Lehmann's bounds on two ¹Ag levels of Li₂H₂⁶⁺ (square, R = 1.25 bohr)

Two electrons move in the continuum around fixed nuclei: Li(1), H(1), Li(2) and H(2) go round a square of side R, where R = 1.25. In atomic units Ĥ = h₁ + h₂ + 1/r₁₂, with h = −∇²/2 − 3/r_Li(1) − 1/r_H(1) − 3/r_Li(2) − 1/r_H(2). Energies omit the nuclear repulsion, 4·3/1.25 + 1/1.7678 + 9/1.7678 ≈ 15.257. The point group is D2h, with Li(1) at (0.88, 0, 0), H(1) at (0, 0.88, 0), Li(2) at (−0.88, 0, 0) and H(2) at (0, −0.88, 0). In the sector ¹Ag (totally symmetric), the levels are E₀ ≤ E₁ ≤ …, with each multiplet counted once. Enclose the lowest few together.

Energy bounds are rounded outwards (lower ones and ρ down, upper ones up), and certified gaps are rounded up. The height above E₀ and its percentage come from the printed bounds.

The states of h below −1.63 are counted by the eigenvalues above 1 of its Birman–Schwinger kernel. Expanding that in 2024 Sturmians, with a bound on the rest, shows that eigenvalue number 28 is at most 0.967, so there are only 27: 7×ag + 5×b₃u + 4×b₂u + 4×b₁u + 2×b₁g + 2×b₂g + 2×b₃g + au. Gaussian orbitals |i⟩ approximate those, and 2×b₂u + 2×b₁u + 2×b₃u + 3×ag + b₁g + b₂g + b₃g more allow for correlation. Bounds on their residuals prove h ≥ Σ eᵢ|i⟩⟨i| − 1.63(1 − P), where P projects on all 39. These are the main ones used below, with their radius about the centre of charge, their mean inverse distance from each kind of centre (which shows where they sit) and their e:

orbital | √⟨r²⟩ | ⟨1/r_Li(1)⟩ | ⟨1/r_H(1)⟩ | e
1ag | 0.942 | 1.68 | 0.89 | −8.110
1b₃u | 1.02 | 1.87 | 0.80 | −7.638
2ag | 1.11 | 1.15 | 1.06 | −4.734
3ag | 1.8 | 0.70 | 0.67 | −3.530
2b₃u | 2.1 | 0.70 | 0.52 | −3.094
4ag | 1.8 | 0.61 | 0.70 | −2.900
5ag | 2.5 | 0.57 | 0.49 | −2.313

Without repulsion a configuration has its bare energy, the sum of its e. A state with an electron outside P is only known to lie above −8.110 − 1.63 = −9.740, a ceiling on every bound from these orbitals. Bazley's projection restores part of the repulsion: by Cauchy–Schwarz, 1/r₁₂ is at least the operator that is (Q r₁₂ Q)⁻¹ on a set Q of configurations and 0 elsewhere, so that replacement lowers every level.

Alone in Q, a configuration is lifted by 1/⟨r₁₂⟩, which is less than its true ⟨1/r₁₂⟩, while the others stay at their bare energies. The lowest few are:

sector | configuration | bare | ⟨r₁₂⟩ | bare + 1/⟨r₁₂⟩ | ⟨1/r₁₂⟩
¹Ag | (1ag)² | −8.110 − 8.110 = −16.220 | 1.194 | −15.38 | 1.21
¹Ag | (1b₃u)² | −7.638 − 7.638 = −15.276 | 1.262 | −14.48 | 1.29
¹Ag | 1ag 2ag | −8.110 − 4.734 = −12.844 | 1.298 | −12.07 | 1.13
¹Ag | 1ag 3ag | −8.110 − 3.530 = −11.640 | 1.860 | −11.10 | 0.734
¹Ag | 1ag 4ag | −8.110 − 2.900 = −11.010 | 1.891 | −10.48 | 0.630
¹Ag | 1b₃u 2b₃u | −7.638 − 3.094 = −10.732 | 2.112 | −10.26 | 0.681
¹Ag | 1ag 5ag | −8.110 − 2.313 = −10.423 | 2.467 | −10.02 | 0.544

That projection supplies a ρ ≤ Eₙ. Take the lowest n Ritz functions ψ of K correlated Gaussians, with upper bounds λ and residuals r = (Ĥ − λ)ψ. If their matrix of (Ĥ − x)(Ĥ − ρ) has k negative eigenvalues, then at least k levels lie between x and ρ, so Eₙ₋ₖ > x. That is Lehmann's bound. Even with half its kinetic energy, h is certified to stay above −14.1. So with T the electrons' kinetic energy and any s > 0, Ĥ + c ≥ (T + s)/2 for c = 28.2 + s/2. Dividing the product by Ĥ + c gives a weighted bound, in which (ρ + c)μ takes the place of ‖r‖² when x is near λ, for a certified μ ≥ 2⟨r|(T + s)⁻¹|r⟩. For comparison, "one by one" estimates the gap from applying that to single functions from the top down, each taking as its ρ the better of the result for the level above and Bazley's bound on it.

¹Ag has 10·11/2 (ag⊗ag) + 7·8/2 (b₃u⊗b₃u) + 6·7/2 (b₂u⊗b₂u) + 6·7/2 (b₁u⊗b₁u) + 3·4/2 (b₁g⊗b₁g) + 3·4/2 (b₂g⊗b₂g) + 3·4/2 (b₃g⊗b₃g) + 1·2/2 (au⊗au) = 144 configurations. With Q made from the lowest orbitals:

orbitals | size of Q | E₀ ≥ | E₁ ≥ | E₂ ≥
1 | 1 | −15.383 | −15.276 | −12.844
2 | 2 | −15.369 | −14.189 | −12.844
3 | 3 | −15.366 | −14.186 | −12.844
4 | 5 | −15.363 | −14.129 | −11.973
6 | 9 | −15.346 | −14.124 | −11.966
9 | 13 | −15.345 | −14.100 | −11.966
13 | 22 | −15.343 | −14.097 | −11.963
27 | 73 | −15.339 | −14.077 | −11.922
33 | 109 | −15.330 | −14.050 | −11.856
39 | 144 | −15.318 | −13.982 | −11.837

Take n = 2, ρ = −11.837, s = 5 and c = 30.7. In brackets is each Ritz value's gap to its weighted lower bound, with both rounded outwards:

K | λ₀ | λ₁ | seconds
8 | −15.245 (0.579) | −13.796 (1.240) | 0.5
16 | −15.285 (0.111) | −13.849 (0.244) | 1.2
32 | −15.293 (0.022) | −13.859 (0.045) | 4.0
64 | −15.2947 (0.0023) | −13.8616 (0.0056) | 11
128 | −15.29488 (0.00025) | −13.86185 (0.00050) | 37
256 | −15.294900 (0.000027) | −13.861873 (0.000063) | 160

At K = 256, the certified gaps compare with the estimates from the matrix's diagonal alone:

level | ‖r‖²/(ρ − λ) | unweighted gap | μ(ρ + c)/(ρ − λ) | weighted gap | one by one
E₀ | 0.450/3.457900 ≈ 0.13 | 0.14 | 4.79×10⁻⁶·18.863/3.457900 ≈ 2.6×10⁻⁵ | 0.000027 | 5.6×10⁻⁵
E₁ | 0.565/2.024873 ≈ 0.28 | 0.28 | 6.70×10⁻⁶·18.863/2.024873 ≈ 6.2×10⁻⁵ | 0.000063 | 6.2×10⁻⁵

level | leading configurations (uncertified) | best enclosure | height above E₀
E₀ | (1ag)² 82%, (1b₃u)² 16% | [−15.294927, −15.294900] | —
E₁ | (1b₃u)² 79%, (1ag)² 16% | [−13.861936, −13.861873] | [1.432964, 1.433054] (±0.0031%)